A lower bound worked in full for nitrosyl chloride (ClNO), (4e, 4o)

The model geometry is Cs, with these bond lengths in Å: N–Cl 1.96; N–O 1.13. Angle: O–N–Cl 114°. H is the Coulomb Hamiltonian of 4 electrons in the 4 natural orbitals of a ¹A′ CASSCF/cc-pVDZ solution, with 14 inner orbitals (12 a′, 2 a″) kept full.

Orbitals (Cs labels; main atomic weights):
1 (a″): π(N–O); O 2p 58%, N 2p 41%
2 (a′): σ(N–Cl); Cl 3p 56%, N 2p 39%
3 (a′): σ*(N–Cl); N 2p 47%, Cl 3p 37%
4 (a″): π*(N–O); N 2p 57%, O 2p 41%

With E_pq = Σ_σ a†_pσ a_qσ, and leaving out the constant energy of the nuclei and inner orbitals, H = Σ h_pq E_pq + ½ Σ (pq|rs)(E_pq E_rs − δ_qr E_ps). The integrals below, rounded to whole millihartrees (mEh), define this finite model, whose lower bounds say nothing about the continuum. Those not related to them by permutation symmetry are zero.
h₁₁ = −2005, h₂₂ = −1625, h₃₃ = −1452, h₄₄ = −1633, h₁₄ = 59, h₂₃ = 250
(11|11) = 612, (22|22) = 453, (33|33) = 505, (44|44) = 657, (11|22) = 347, (11|33) = 410, (11|44) = 616, (22|33) = 460, (22|44) = 376, (33|44) = 450
(12|12) = 7, (13|13) = 10, (14|14) = 202, (23|23) = 156, (24|24) = 10, (34|34) = 17
(11|14) = 57, (11|23) = −134, (12|13) = −7, (12|24) = −7, (12|34) = 6, (13|24) = 6, (13|34) = −9, (14|22) = −66, (14|23) = 32, (14|33) = −74, (14|44) = 21, (22|23) = −4, (23|33) = −56, (23|44) = −152, (24|34) = −10

Enclose its lowest singlet energy E by a trial state and a certificate short enough to check.

Energy bounds are rounded outwards (lower ones down, upper ones up), and floors on eigenvalues and the certificate's constant are rounded down. Gaps come from the printed energies.

The determinant Φ with occupations |2200⟩ has E₀ = 2h₁₁ + 2h₂₂ + (11|11) + (22|22) + 4(11|22) − 2(12|12) = −4821. These orthogonal functions have its spin:
E₄₁²Φ/2, with coupling to Φ (14|14) = 202, lies −2h₁₁ + 2h₄₄ − (11|11) + (44|44) − 4(11|22) + 4(22|44) + 2(12|12) − 2(24|24) = 899 above it
E₃₂²Φ/2, with coupling to Φ (23|23) = 156, lies −2h₂₂ + 2h₃₃ − (22|22) + (33|33) − 4(11|22) + 4(11|33) + 2(12|12) − 2(13|13) = 644 above it
E₃₁²E₄₂²Φ/4, with coupling to Φ 0
On Φ and these, H − E₀ has the lower triangle [0; 202, 899; 156, 0, 644; 0, 156, 202, 1579]. The coefficients 1, −0.21, −0.23, 0.05 give E ≤ −4821 − 86.861/1.0995 ≤ −4900.00. Full CI, which is numerically exact, gives E ≤ −4901.540, so the correlation energy E₀ − E is 80.540 mEh.

On 4 electrons, H is a sum over pairs of K = (h + h′)/3 + v, where h and h′ act on the pair's two electrons and v is their repulsion. A singlet has on average 3 singlet and 3 triplet pairs. Each costs at least K's lowest eigenvalue for its spin (the D condition). The normalized pair 11 has 2×(−2005)/3 + 612 = −724.7, and 12 has (−2005 − 1625)/3 + 347 ± 7. Here are K's blocks, as rounded lower triangles, each with a floor on its eigenvalues that was proved by exact elimination.
Singlet 11, 14, 22, 23, 33, 44: [−724.7; 108.4, −394.7; 7.0, −9.9, −630.3; −9.9, 12.0, 112.2, −409.7; 10.0, −12.7, 156.0, 38.7, −463.0; 202.0, 57.5, 10.0, −14.1, 17.0, −431.7] ≥ −839.7
Singlet 12, 13, 24, 34: [−856.0; −57.7, −732.3; −53.3, 38.0, −700.0; 38.0, −63.3, −78.7, −561.3] ≥ −886.3
Triplet 12, 13, 24, 34: [−870.0; −43.7, −752.3; 39.3, −26.0, −720.0; −26.0, 45.3, −58.7, −595.3] ≥ −889.8
Triplet 14: at least −798.7
Triplet 23: at least −721.7
So E ≥ −3×886.3 − 3×889.8 = −5328.3, a gap of 530% of the correlation energy.

Holes give the Q condition. The full shell has the Fock elements F₁₁ = −2005 + 612 + 2×347 − 7 + 2×410 − 10 + 2×616 − 202 = 1134, F₂₂ = −1625 + 453 + 2×347 − 7 + 2×460 − 156 + 2×376 − 10 = 1021, F₃₃ = −1452 + 505 + 2×410 − 10 + 2×460 − 156 + 2×450 − 17 = 1510, F₄₄ = −1633 + 657 + 2×616 − 202 + 2×376 − 10 + 2×450 − 17 = 1679, F₁₄ = −127 and F₂₃ = −365, and the energy tr(h + F) = −1371. Its 4 holes have −F for h and the same repulsion, and form 3 singlet and 3 triplet pairs.
Singlet 11, 14, 22, 23, 33, 44: [−144.0; 140.5, −119.7; 7.0, −9.9, −227.7; −9.9, 12.0, 166.4, −227.7; 10.0, −12.7, 156.0, 92.9, −501.7; 202.0, 89.6, 10.0, −14.1, 17.0, −462.3] ≥ −578.8
Singlet 12, 13, 24, 34: [−364.3; −19.3, −461.3; −30.7, 38.0, −514.0; 38.0, −40.7, −40.3, −596.0] ≥ −618.8
Triplet 12, 13, 24, 34: [−378.3; −5.3, −481.3; 16.7, −26.0, −534.0; −26.0, 22.7, −20.3, −630.0] ≥ −638.1
Triplet 14: at least −523.7
Triplet 23: at least −539.7
So E ≥ −1371 − 3×618.8 − 3×638.1 = −5141.7, a gap of 298%.

Subtracting squares first does better. Let γ_pq = ⟨E_pq⟩ and Γ_pq,rs = Σ_στ ⟨a†_pσ a†_qτ a_sτ a_rσ⟩ = Γ_qp,sr = Γ_rs,pq in a real state, so that ⟨H⟩ = Σ h_pq γ_pq + ½ Σ (pr|qs) Γ_pq,rs. ‖B‖² is ⟨B†B⟩ summed over any spin components, P†_pq = a†_p↑a†_q↓ + a†_q↑a†_p↓ (one term if p = q), and σ_pq = a†_p σ a_q with Pauli's matrices.
s₁ = ‖P†₂₂ + 0.51P†₂₃ + 0.22P†₃₃‖² = 1.5686 − 1.2601γ₂₂ − 0.3085γ₃₃ − 1.2444γ₂₃ + 0.5Γ₂₂,₂₂ + 0.2601Γ₂₃,₂₃ + 0.2601Γ₂₃,₃₂ + 0.0242Γ₃₃,₃₃ + 1.02Γ₂₂,₂₃ + 0.22Γ₂₂,₃₃ + 0.2244Γ₂₃,₃₃
s₂ = ‖P†₁₄ + 0.9P†₁₁ + 0.19P†₄₄‖² = 2.8461 − 1.81γ₁₁ − 1.0361γ₄₄ − 2.18γ₁₄ + 0.405Γ₁₁,₁₁ + Γ₁₄,₁₄ + Γ₁₄,₄₁ + 0.01805Γ₄₄,₄₄ + 1.8Γ₁₁,₁₄ + 0.171Γ₁₁,₄₄ + 0.38Γ₁₄,₄₄
s₃ = ‖σ₁₄ − 0.23σ₄₁ − 0.03σ₃₂‖² = 0.1587γ₁₁ + 0.0027γ₂₂ + 3γ₄₄ − 2.1058Γ₁₄,₁₄ − 1.0529Γ₁₄,₄₁ − 0.0018Γ₂₃,₂₃ − 0.0009Γ₂₃,₃₂ + 1.38Γ₁₁,₄₄ + 0.12Γ₁₂,₃₄ + 0.06Γ₁₂,₄₃ − 0.0276Γ₁₃,₂₄ − 0.0138Γ₁₃,₄₂
s₄ = ‖E₂₃ + 0.87E₁₄ + 0.29E₃₂ + 0.26E₄₁‖² = 0.0676γ₁₁ + 0.0841γ₂₂ + γ₃₃ + 0.7569γ₄₄ + 0.8245Γ₁₄,₄₁ + 1.0841Γ₂₃,₃₂ + 0.4524Γ₁₁,₄₄ + 1.0246Γ₁₂,₄₃ + 1.8908Γ₁₃,₄₂ + 0.58Γ₂₂,₃₃
s₅ = ‖E₂₄ + 0.98E₁₃ − 0.59E₁₂ − 0.5E₂₁‖² = 0.25γ₁₁ + 0.3481γ₂₂ + 0.9604γ₃₃ + γ₄₄ − γ₁₄ − 1.1564γ₂₃ + 0.5981Γ₁₂,₂₁ + 0.9604Γ₁₃,₃₁ + Γ₂₄,₄₂ + 0.59Γ₁₁,₂₂ − 0.98Γ₁₁,₂₃ − Γ₁₂,₂₄ − 1.1564Γ₁₂,₃₁ − 1.18Γ₁₄,₂₂ + 1.96Γ₁₄,₃₂
s₆ = ‖E₁₂ − 0.87E₂₁ + 0.23E₁₃ − 0.07E₂₄‖² = 0.7569γ₁₁ + γ₂₂ + 0.0529γ₃₃ + 0.0049γ₄₄ + 0.1218γ₁₄ + 0.46γ₂₃ + 1.7569Γ₁₂,₂₁ + 0.0529Γ₁₃,₃₁ + 0.0049Γ₂₄,₄₂ − 1.74Γ₁₁,₂₂ − 0.4002Γ₁₁,₂₃ + 0.1218Γ₁₂,₂₄ + 0.46Γ₁₂,₃₁ − 0.14Γ₁₄,₂₂ − 0.0322Γ₁₄,₃₂
s₇ = ‖P†₁₁ − 0.94P†₁₄ + 0.24P†₄₄‖² = 2.8248 − 1.8836γ₁₁ − 0.9412γ₄₄ + 2.3312γ₁₄ + 0.5Γ₁₁,₁₁ + 0.8836Γ₁₄,₁₄ + 0.8836Γ₁₄,₄₁ + 0.0288Γ₄₄,₄₄ − 1.88Γ₁₁,₁₄ + 0.24Γ₁₁,₄₄ − 0.4512Γ₁₄,₄₄
s₈ = ‖E₁₄ − 0.88E₂₃ + 0.16E₄₁ − 0.13E₃₂‖² = 0.0256γ₁₁ + 0.0169γ₂₂ + 0.7744γ₃₃ + γ₄₄ + 1.0256Γ₁₄,₄₁ + 0.7913Γ₂₃,₃₂ + 0.32Γ₁₁,₄₄ − 0.5416Γ₁₂,₄₃ − 1.8016Γ₁₃,₄₂ + 0.2288Γ₂₂,₃₃

In ⟨H⟩ − 229.3s₁ − 138.2s₂ − 59.5s₃ − 86s₄ − 11s₅ − 2s₆ − 17.7s₇ − 59s₈, these coefficients change:
constant: −1.5686×229.3 − 2.8461×138.2 − 2.8248×17.7 ≥ −803.01
γ₁₁: −2005 + 1.81×138.2 − 0.1587×59.5 − 0.0676×86 − 0.25×11 − 0.7569×2 + 1.8836×17.7 − 0.0256×59 ≈ −1742.55
γ₂₂: −1625 + 1.2601×229.3 − 0.0027×59.5 − 0.0841×86 − 0.3481×11 − 2 − 0.0169×59 ≈ −1350.28
γ₃₃: −1452 + 0.3085×229.3 − 86 − 0.9604×11 − 0.0529×2 − 0.7744×59 ≈ −1523.62
γ₄₄: −1633 + 1.0361×138.2 − 3×59.5 − 0.7569×86 − 11 − 0.0049×2 + 0.9412×17.7 − 59 ≈ −1786.75
γ₁₄: 118 + 2.18×138.2 + 11 − 0.1218×2 − 2.3312×17.7 ≈ 388.77
γ₂₃: 500 + 1.2444×229.3 + 1.1564×11 − 0.46×2 ≈ 797.14
Γ₁₁,₁₁: 306 − 0.405×138.2 − 0.5×17.7 ≈ 241.18
Γ₁₂,₂₁: 7 − 0.5981×11 − 1.7569×2 ≈ −3.09
Γ₁₃,₃₁: 10 − 0.9604×11 − 0.0529×2 ≈ −0.67
Γ₁₄,₁₄: 616 − 138.2 + 2.1058×59.5 − 0.8836×17.7 ≈ 587.46
Γ₁₄,₄₁: 202 − 138.2 + 1.0529×59.5 − 0.8245×86 − 0.8836×17.7 − 1.0256×59 ≈ −20.61
Γ₂₂,₂₂: 226.5 − 0.5×229.3 = 111.85
Γ₂₃,₂₃: 460 − 0.2601×229.3 + 0.0018×59.5 ≈ 400.47
Γ₂₃,₃₂: 156 − 0.2601×229.3 + 0.0009×59.5 − 1.0841×86 − 0.7913×59 ≈ −43.51
Γ₂₄,₄₂: 10 − 11 − 0.0049×2 ≈ −1.01
Γ₃₃,₃₃: 252.5 − 0.0242×229.3 ≈ 246.95
Γ₄₄,₄₄: 328.5 − 0.01805×138.2 − 0.0288×17.7 ≈ 325.5
Γ₁₁,₁₄: 114 − 1.8×138.2 + 1.88×17.7 ≈ −101.48
Γ₁₁,₂₂: 7 − 0.59×11 + 1.74×2 = 3.99
Γ₁₁,₂₃: −14 + 0.98×11 + 0.4002×2 ≈ −2.42
Γ₁₁,₄₄: 202 − 0.171×138.2 − 1.38×59.5 − 0.4524×86 − 0.24×17.7 − 0.32×59 ≈ 34.22
Γ₁₂,₂₄: −14 + 11 − 0.1218×2 ≈ −3.24
Γ₁₂,₃₁: −14 + 1.1564×11 − 0.46×2 ≈ −2.2
Γ₁₂,₃₄: 12 − 0.12×59.5 = 4.86
Γ₁₂,₄₃: 64 − 0.06×59.5 − 1.0246×86 + 0.5416×59 ≈ 4.27
Γ₁₃,₂₄: 12 + 0.0276×59.5 ≈ 13.64
Γ₁₃,₄₂: 64 + 0.0138×59.5 − 1.8908×86 + 1.8016×59 ≈ 8.51
Γ₁₄,₂₂: −14 + 1.18×11 + 0.14×2 = −0.74
Γ₁₄,₃₂: 12 − 1.96×11 + 0.0322×2 ≈ −9.5
Γ₁₄,₄₄: 42 − 0.38×138.2 + 0.4512×17.7 ≈ −2.53
Γ₂₂,₂₃: −8 − 1.02×229.3 ≈ −241.89
Γ₂₂,₃₃: 156 − 0.22×229.3 − 0.58×86 − 0.2288×59 ≈ 42.17
Γ₂₃,₃₃: −112 − 0.2244×229.3 ≈ −163.45
Sharing each, unrounded, among its equal moments gives new integrals, and a new K.
Singlet 11, 14, 22, 23, 33, 44: [−679.34; 19.87, −609.59; 3.99, −0.52, −676.49; −1.71, 1.25, 16.85, −601.01; 10.00, −12.73, 42.17, 72.31, −521.85; 34.22, 89.85, 10.00, −14.14, 17.00, −540.18] ≥ −687.67
Singlet 12, 13, 24, 34: [−687.04; −2.24, −679.39; −2.83, 11.07, −670.69; 4.56, −18.20, −29.14, −636.46] ≥ −687.66
Triplet 12, 13, 24, 34: [−680.85; −0.04, −678.05; −0.42, 2.57, −668.67; 0.30, 0.20, −9.14, −670.46] ≥ −680.87
Triplet 14, 23: [−568.37; 10.75, −513.99] ≥ −570.42
So E ≥ −803.01 − 3×687.67 − 3×680.87 = −4908.63, a gap of 8.8%, and with the short trial state −4908.63 ≤ E ≤ −4900.00.

What each square buys, with the weights optimized afresh each time:
square | E ≥ with those up to it | E ≥ with all but it
s₁ | −5198 | −5114
s₂ | −5076.1 | −5111
s₃ | −4964.7 | −4986.4
s₄ | −4936.9 | −4961.1
s₅ | −4923.9 | −4931.1
s₆ | −4922.7 | −4916.4
s₇ | −4916.3 | −4922.7
s₈ | −4908.0 | −4916.3

A semidefinite program over all squares of aa, a†a† and a†a (DQG) certifies −4903.110 (a gap of 1.9%, in 0.03 s). Adding T1 and T2′, the sums of two squares of cubic operators whose three-electron terms cancel, gives −4901.582 (a gap of 0.052%, in 0.08 s).